A parabolic quantum dot with Dresselhaus coupling in a magnetic field

An electron in the continuum plane has H = ½π² + 18r² + (1/3)(σ_xπ_x − σ_yπ_y) + ½σ_z, with π = p + 1.75(−y, x) for a field B = 3.5, Pauli matrices σ and ħ = m = e = 1. Enclose E, the lowest level with J = L_z − σ_z/2 = −3/2.

Bounds, including intermediate ones, are rounded outwards (lower ones down, upper ones up). Relative gaps and percentages come from the printed numbers.

The Fock–Darwin frequencies are Ω = √(36 + 3.0625) = 6.25 and Ω ± B/2 = 8 and 4.5. With n₊ and n₋ circular quanta, L_z = n₊ − n₋ and the energy is 6.25 + 8n₊ + 4.5n₋ + ½σ_z. The coupling raises n₊ while turning ↓ to ↑, with the squared element (1/3·8)²(n₊ + 1)/6.25 = (256/225)(n₊ + 1), and raises n₋ while turning ↑ to ↓, with 0.36(n₋ + 1). The sector is a chain with energies aᵢ and bonds bᵢ from i to i + 1:
i | n₊, n₋, spin | aᵢ | bᵢ²
0 | 0, 1, ↑ | 11.25 | 0.72
1 | 0, 2, ↓ | 14.75 | 256/225
2 | 1, 2, ↑ | 23.75 | 1.08
3 | 1, 3, ↓ | 27.25 | 512/225
4 | 2, 3, ↑ | 36.25 | 1.44
5 | 2, 4, ↓ | 39.75 | 256/75

Read as a gauge field, the coupling costs 1/9, and the diamagnetic inequality gives H ≥ 6 − 1/9 − 0.5 = 97/18. Completing a square on each mode instead leaves 6.25 − 0.5 − 32/225 for ↓ and 6.25 + 0.5 − 0.08 for ↑, so H ≥ 5047/900.

Cutting the chain gives upper bounds. For lower bounds, Cauchy–Schwarz trades each bond b of the tail for shifts −w and −b²/w of its two sites. If the tail then stays above ε, there are at most as many levels below ε as negative pivots dᵢ = aᵢ − ε − bᵢ²/dᵢ₊₁.

Keep 3 sites, with w alternating between 0.068 and 0.092 from b₂ on. Site 3 becomes 27.25 − 0.092 − 1.08/0.068 ≥ 11.275647, and site 4 becomes 36.25 − 0.068 − (512/225)/0.092 ≥ 11.447700. Every two sites these rise by 7.2 and 0.13. At ε = 11.050521:
  d₂ = 12.699479 − 0.068 ≈ 12.631479
  d₁ = 3.699479 − (256/225)/12.631479 ≈ 3.60940421
  d₀ = 0.199479 − 0.72/3.60940421 ≈ 0.000000095
With no negative pivots, E ≥ 11.050521. The plain cut at ε = 11.050547 has
  d₂ = 12.699453
  d₁ = 3.699453 − (256/225)/12.69945 ≈ 3.6098603
  d₀ = 0.199453 − 0.72/3.6098603 ≈ −0.00000070
With one negative pivot, E ≤ 11.050547.

Keep 4 sites, with w alternating between 0.092 and 0.051 from b₃ on. Site 4 becomes 36.25 − 0.051 − (512/225)/0.092 ≥ 11.46470048, and site 5 becomes 39.75 − 0.092 − 1.44/0.051 ≥ 11.42270588. Every two sites these rise by 0.13 and 5.4. At ε = 11.05052144:
  d₃ = 16.19947856 − 0.092 ≈ 16.1075
  d₂ = 12.69947856 − 1.08/16.1075 ≈ 12.632429
  d₁ = 3.69947856 − (256/225)/12.632429 ≈ 3.609410547
  d₀ = 0.19947856 − 0.72/3.609410547 ≈ 0.0000000051
With no negative pivots, E ≥ 11.05052144. The plain cut at ε = 11.05052159 has
  d₃ = 16.19947841
  d₂ = 12.69947841 − 1.08/16.19948 ≈ 12.6328096
  d₁ = 3.69947841 − (256/225)/12.6328096 ≈ 3.609413111
  d₀ = 0.19947841 − 0.72/3.609413111 ≈ −0.0000000032
With one negative pivot, E ≤ 11.05052159.

In exact arithmetic, with gaps relative to the oscillator energy 6.25:
sites | first w | lower | upper | relative gap | seconds
1 | 0.2 | 11.04 | 11.26 | 0.035 | 0.04
2 | 0.092 | 11.0504 | 11.0552 | 7.7e-4 | 0.04
3 | 0.068 | 11.050521 | 11.050547 | 4.2e-6 | 0.04
4 | 0.092 | 11.05052144 | 11.05052159 | 2.4e-8 | 0.05

The eigenstate's weights on sites 0 to 3 are about 0.94727, 0.05235, 3.7e-4 and 1.6e-6 (uncertified). They give ⟨σ_z⟩ ≈ 0.895. Second-order perturbation theory from site 0 gives 11.25 − 0.72/3.5 ≈ 11.04429, which is below the best lower bound by 0.10% of 6.25.

The lowest level at six values of J:
J | without the coupling | lower | upper
3/2 | 13.75 | 13.50314 | 13.50315
1/2 | 5.75 | 5.62491 | 5.62492
−1/2 | 6.75 | 6.64749 | 6.64750
−3/2 | 11.25 | 11.05052 | 11.05053
−5/2 | 15.75 | 15.45827 | 15.45828
−7/2 | 20.25 | 19.87012 | 19.87013
Of these, J = 1/2 is the lowest. Any other J has n₊ ≥ 2 or n₋ ≥ 4, so its quanta carry at least 16. Completing squares with a share 0.1 of that energy absorbs the coupling, and leaves at least 6.25 + 0.9·16 + min(−0.5 − (32/225)/0.1, 0.5 − 0.08/0.1) ≥ 18.727, so J = 1/2 is the ground state.